The first electron miniband of a nonpolar GaN/AlGaN superlattice with two layers in 2.2 nm

At zero in-plane momentum, an electron's envelope u(z) has H = −(d/dz) p (d/dz) + V, with p = (38.1/m) meV nm² for a relative mass m. These model layers repeat without end:

layer | material | d (nm) | V (meV) | m
1 | Al0.25Ga0.75N | 1 | 400 | 0.23
2 | GaN | 1.2 | 0 | 0.2

Enclose miniband 1 for all Bloch vectors, in meV.

All bounds are rounded outwards (lower ones down, upper ones up). Widths, gaps and percentages come from the printed bounds.

A free (Neumann) cut lets u jump, so it can only lower the levels. A hard (Dirichlet) one forces u = 0, and can only raise them. Neither leaves any dependence on the Bloch vector. Cutting all two interfaces leaves boxes with levels V + p(jπ/d)², from j = 0 if free and j = 1 if hard. Here p ≈ 165.7, 190.5 and pπ²/d² ≈ 1635, 1306. Rounded outwards, the free levels start 0, 400 and the hard ones 1306, 2035.

Each level is certified by a count. A layer's solution with end values u and w gives ⟨H − E⟩ = a(u² + w²) − 2buw, where q = √(|E − V|/p), a = pq cot qd and b = pq/sin qd (hyperbolic if E < V). Adding these forms gives an exact Schur complement, a cyclic matrix in which neighbouring interfaces couple by −b (the last by +b if u is antiperiodic). So the levels below E number Σ ⌊qd/π⌋, over layers with E > V, plus that matrix's negative pivots (Wittrick–Williams).

By Floquet theory the bottom of miniband 1 is the first periodic level. At E = 160.2, with p and q unrounded in the later columns:

layer | E − V | q | qd | a | b
1 | −239.8 | 1.2032 | 1.203 | 238.801 | 131.538
2 | 160.2 | 0.9170 | 1.100 | 88.818 | 195.976

From the interface before layer 1, the diagonal is 327.619, 327.619 and the corner entry −327.514. These rounded entries have pivots 328, 0.21, of the same signs as the exact ones, so the count is 0 + 0 = 0 and the bottom is above 160.2.

The top of miniband 1 is the first antiperiodic level. At E = 403.5:

layer | E − V | q | qd | a | b
1 | 3.5 | 0.1454 | 0.145 | 164.484 | 166.237
2 | 403.5 | 1.4554 | 1.746 | −49.206 | 281.581

From the interface before layer 1, the diagonal is 115.278, 115.278 and the corner entry 115.344. These rounded entries have pivots 115, −0.13, of the same signs as the exact ones, so the count is 0 + 1 = 1 and the top is below 403.5.

Bisecting on the same count gives the levels for each choice of cut:

cut at | bottom ≥ | top ≤ | excess over the last row's width | time
every interface | 0 | 1306 | 437% | –
middle of layer 1 only | 160.29 | 403.45 | none to these digits | 27 ms on average
middle of layer 2 only | 160 | 685 | 116% | –
no cut | 160.29 | 403.45 | – | 26 ms

With no cut, the bottom is also at most 160.30 and the top at least 403.44, so the width lies in [243.14, 243.16]. Miniband 2 starts in [684.80, 684.81], so the gap above lies in [281.35, 281.37].